Bosons with attraction between neighbours on the simple cubic lattice at filling 1

Each site of the infinite simple cubic lattice holds any number of bosons, n = b†b. A site has 6 neighbours.
H = −Σ_⟨ij⟩ K_ij − ½ Σ_⟨ij⟩ n_i n_j + Σ u_i, with K_ij = b_i†b_j + h.c. and u = 8n(n − 1).
Bound e, the lowest energy per site at mean density ⟨n⟩ = 1.

Bounds and percentage ranges are rounded outwards (lower ends down, upper ends up). Gaps and other percentages come from the printed numbers.

Anderson's bound writes H as a sum of overlapping cluster Hamiltonians h, each at least its lowest level. Single bonds need no chemical potential here. Each h conserves N = Σ n, so small N can be diagonalized (levels at or near the minimum are rounded down, to certified floors). For the tail of large N, h is bounded by a sum of one-site floors, since ±K_ij ≤ n_i + n_j, and 2n_i n_j ≤ n_i² + n_j².
A bond has h = −K₁₂ − ½n₁n₂ + (1/6)(u₁ + u₂). On |1, 1⟩, |2, 0⟩ (symmetrized) it is [−1/2, −2; −2, 8/3]. For N = 0…3 the lowest levels are 0, −1, −1.4676, −0.679. For whole n the floor is (13/12)n² − (7/3)n ≥ n − 7/3 on each end, so h ≥ N − 14/3, which is at least −0.6667 from N = 4 on. So e ≥ 3 × (−1.4676) ≥ −4.403.

For the star of bonds around a site, let h be 0.57u − 1.22n at the centre, plus the mean of 0.43u + 0.45n − 3K − 1.5n n_centre over its 6 neighbours. For N = 0…9 the lowest levels are 0, −1.958, −2.712, −3.274, −3.697, −3.993, −4.1547, −4.1542, −3.941, −3.538, and none is below −2.967 from there to N = 14. For whole n the floor is 3.81n² − 8.78n ≥ 1.2n − 6.17 on the centre and (269/600)n² − (599/600)n ≥ 1.2n − 781/300 on each of 6 tips, so h ≥ 1.2N − 21.79, which is at least −3.79 from N = 15 on. The stars add up to H with u replaced by u − 0.77n, so e ≥ 0.77 − 4.1547 ≥ −3.385.

Trial states bound e from above. The best Gutzwiller product of one-site states that was found has probabilities P(0), P(1), … ≈ 0.160, 0.687, 0.147, 0.006, <0.001, … with |⟨b⟩| = 0.83. From its unrounded amplitudes, on-site energy 2.654, neighbours' interaction −1.5 and hopping −4.173 give e ≤ −3.019. Products of clusters of 2 sites, holding 1/6 of the bonds, give −3.033. Those of 4 sites, holding 1/3 of the bonds, give −3.047.

In the table, a cluster's bonds first have equal weights within a class, each with its share of its ends. Then each u, n, K_ij and n_i n_j gets its own weight. The chemical potential is optimized for every entry. Sectors up to the listed N are certified one by one, on symmetric states, which hold the lowest level by Perron–Frobenius. Gaps from the reweighted bounds to −3.047 are relative to T = 4.17, the size of the hopping energy in the cluster product.
clusters | sites | N ≤ | states in the largest sector | e ≥ (equal) | e ≥ (reweighted) | gap | seconds
bonds | 2 | 24 | 13 | −4.403 | −4.403 | 33% | 0.07
4-rings | 4 | 8 | 29 | −3.741 | −3.741 | 17% | 0.05
two 4-rings on one bond | 6, 6 | 12 | 1596 | −3.550 | −3.507 | 11% | 2
stars | 7 | 14 | 388 | −3.399 | −3.385 | 8.1% | 0.4

Once averaged over the lattice's symmetries, a state has the same ⟨n⟩, ⟨u⟩ and ⟨K⟩ throughout each class, and reweighting exploits that. The optimum of the equally weighted stars has these uncertified averages:
part | averages | its best share of the class's u or K
α: 1 site of degree 6 | ⟨n⟩ = 1.00, ⟨u⟩ = 2.43 | 0.57
β: 6 sites of degree 1 | ⟨n⟩ = 1.00, ⟨u⟩ = 2.02 | 0.43
6 bonds α–β | ⟨K⟩ = 1.40 | 1.00
After reweighting, ⟨u⟩ = 2.27 on sites and ⟨K⟩ = 1.41 on bonds. Leaving the weights of n or of u unoptimized gives −3.393 or −3.399. With all weights free, also making equivalent sites agree on every P(n) up to n = 4 adds nothing visible. At the reweighted optimum (−3.385) the 7-site cluster has N = 7, and P(n) ≈ 0.138, 0.727, 0.131, 0.004, <0.001, … on a site of degree 6, against 0.157, 0.691, 0.146, 0.006, <0.001, … in the cluster product. Thus −3.385 ≤ e ≤ −3.047, and the Gutzwiller bound is too high by 0.67% to 8.8% of T.

With the hopping scaled by s, using reweighted stars:
s | e ≥ | Gutzwiller e ≤ | its largest |⟨b⟩|
1/4 | −1.559 | −1.500 | 0
1/2 | −1.821 | −1.517 | 0.37
3/4 | −2.439 | −2.079 | 0.73
5/4 | −4.513 | −4.129 | 0.88
3/2 | −5.740 | −5.335 | 0.91
2 | −8.357 | −7.910 | 0.94
As e is concave in s, the true hopping energy at s = 1 is at least (−8.357 + 3.047)/1 = −5.31 and at most (−3.047 + 1.821)/0.5 = −2.452.